Twelve spin-polarized electrons on Haldane's sphere at 2l = 15 with Coulomb repulsion

N = 12 spin-polarized electrons share the 16 orbitals of one Landau level on a sphere, a finite shell with l = 15/2. That is the value 2l = (5/4) N of the conjugate Laughlin ν = 4/5 state. With n_m the number of pairs of angular momentum 2l − m (m odd), and Haldane's pseudopotentials V_m as coefficients,
H = 0.4781 n₁ + 0.3092 n₃ + 0.2526 n₅ + 0.2237 n₇ + 0.2068 n₉ + 0.1966 n₁₁ + 0.1908 n₁₃ + 0.1885 n₁₅.
These are the rounded values for 1/r (in units of e²/εℓ) in the n = 0 Landau level, with r the chord in magnetic lengths ℓ and radius √(15/2). There is no neutralizing background. Bound the ground-state energy E.

Bounds are rounded outwards (lower ones down, upper ones up), and the certificate's constant down. Gaps come from the printed numbers, and the shares of the excess are rounded to sum to 100%.

The 8 numbers n_m ≥ 0 sum to 66. Spread evenly over the pair states they give 19.9665, the mean energy of all 1,820 states. The occupations 1111000111111110 of the L_z orbitals give E ≤ 19.6940. An unrestricted determinant (70 ms) gives E ≤ 19.6132. The best vector in 86 occupation states (20 ms) gives E ≤ 19.5623. Gaps to the best upper bound are given as shares of the 0.4042 gained below that mean.

Minimizing ⟨H⟩ over mean n_m, under conditions that every state obeys, bounds E from below. The rank-k density multipole has the square G_k = 12 + 2 Σ R_k(m) n_m ≥ 0, where the 6j symbol in R_k(m) = 16(−1)^m{15/2 15/2 15−m; 15/2 15/2 k} makes it a polynomial in x = (15 − m)(16 − m)/127.5 − 1: R₁ = x, R₂ = (255 x² + 2 x − 85)/168. The four holes form h_m = n_m − (1/2) w_m ≥ 0 pairs in a channel of w_m states, so n₁ ≥ 29/2, n₃ ≥ 25/2, n₅ ≥ 21/2 and so on.
With G₁ alone, the minimum 17.1514 has n₃ = 195/23 and n₅ ≈ 57.52, where R₁ ≈ 0.224, −0.137 and G₁ = 0. Dually, with rounded multipliers, every V_m ≥ 0.2741 + 0.1569 R₁, and Σ R_k n_m ≥ −6, so E ≥ 66·0.2741 − 6·0.1569 ≥ 17.1492.
With G₁ and G₂ alone, the minimum 18.2710 has n₃ ≈ 46.05, n₅ ≈ 4.23 and n₁₅ ≈ 15.71, where R₂ ≈ −0.427, −0.479, 1.000 and G₁ = G₂ = 0. Dually, again with rounded multipliers, every V_m ≥ 0.2945 + 0.1505 R₁ + 0.0445 R₂, so E ≥ 66·0.2945 − 6·0.1950 ≥ 18.2670.
With G₁, …, G₃ alone, the minimum 19.1670 has n₁ = 530/57, n₃ ≈ 29.43, n₉ ≈ 25.48 and n₁₁ ≈ 1.79, where R₃ ≈ −0.282, −0.334, 0.268, −0.221 and G₁ = G₂ = G₃ = 0.
With G₁, …, G₄ alone, the minimum 19.2351 has n₁ ≈ 10.32, n₃ ≈ 26.13, n₇ ≈ 10.13, n₉ ≈ 16.12 and n₁₅ ≈ 3.30, where R₄ ≈ −0.470, 0.162, −0.156, −0.441, 1.000 and G₁ = G₂ = G₃ = G₄ = 0.
Each row gives the bound, and the multipole that its minimum violates most, both from unrounded n_m.
conditions | E ≥ | gap | worst multipole | time
G_k, k ≤ 1 | 17.1514 | 596% | G₂ = −50 | <1 ms
G_k, k ≤ 2 | 18.2710 | 319% | G₃ = −49 | <1 ms
G_k, k ≤ 3 | 19.1670 | 98% | G₇ = −19 | <1 ms
G_k, k ≤ 4 | 19.2351 | 81% | G₇ = −19 | <1 ms
G_k, k ≤ 5 | 19.2351 | 81% | G₇ = −19 | <1 ms
G_k, k ≤ 6 | 19.2351 | 81% | G₇ = −19 | 1 ms
G_k, k ≤ 8 | 19.2627 | 74% | G₉ = −4.6 | 1 ms
G_k, k ≤ 10 | 19.3109 | 62% | all ≥ 0 | 2 ms
all G_k, holes | 19.5528 | 2.4% | all ≥ 0 | 4 ms
Onsager's choice, subtracting the potential's own multipole expansion, gives 18.4627 (gap 272%).

A rounded certificate for the full linear program subtracts
0.04848 G₁ + 0.14945 h₁ + 0.02162 h₃ + 0.00592 h₉ + 0.01245 h₁₁ + 0.01729 h₁₃ + 0.01956 h₁₅
from H, leaving the constant 2.003025 and pair energies ≥ 0.265900. So E ≥ 66·0.265900 + 2.003025 ≥ 19.5524. The best trial state's excess of 0.0099 over that sits, by unrounded values, in h₉ (42%), h₁₁ (24%), h₃ (15%), h₁₃ (10%) and h₁₅ (5%), with the other 4% in smaller terms. The unrounded certificate, which isn't printed, proves the stronger 19.5528.

For cubic O, O†O + OO† has no three-body part, so it constrains the n_m too. Its positivity for O = a†a†a† (T1: 18 blocks up to 3×3, 30 ms) leaves the bound as it is. Adding O = a†a†a (T2: 22 blocks up to 8×8, 70 ms) gives 19.5594 (gap 0.72%). In all, 19.5594 ≤ E ≤ 19.5623, with the lower bound from the run with T2, whose own certificate isn't printed.

The mean n_m at each optimum, and the structure factor from all the unrounded n_m (uncertified):
m | x | spread evenly | linear program | + T1, T2 | best trial
1 | 0.65 | 15.95 | 14.50 | 14.50 | 14.50
3 | 0.22 | 13.75 | 12.50 | 12.50 | 12.57
5 | −0.14 | 11.55 | 12.55 | 13.40 | 13.35
7 | −0.44 | 9.35 | 12.45 | 10.59 | 10.62
9 | −0.67 | 7.15 | 6.50 | 7.42 | 7.19
11 | −0.84 | 4.95 | 4.50 | 4.59 | 4.69
13 | −0.95 | 2.75 | 2.50 | 2.50 | 2.56
15 | −1.00 | 0.55 | 0.50 | 0.50 | 0.53
G_k/12 for k = 1, …, 12, linear program: 0, 0.02, 0.70, 0.35, 0.09, 0.44, 0.42, 0.22, 0.38, 0.42, 0.16, 0.04.
+ T1, T2: 0.00, 0.06, 0.62, 0.37, 0.20, 0.30, 0.38, 0.41, 0.34, 0.24, 0.18, 0.15.
Best trial: 0.00, 0.07, 0.59, 0.40, 0.19, 0.31, 0.40, 0.39, 0.34, 0.26, 0.17, 0.15.

Adding ⟨H⟩ ≤ 19.5623 and extremizing each quantity proves that every ground state has 14.50 ≤ ⟨n₁⟩ ≤ 14.53, 12.50 ≤ ⟨n₃⟩ ≤ 12.68, 6.75 ≤ ⟨G₃⟩ ≤ 7.54 and G₁ ≤ 0.0529. As L(L + 1) = 63.75 G₁ and no level has L = 1, its angular momentum is L = 0, out of a possible 24.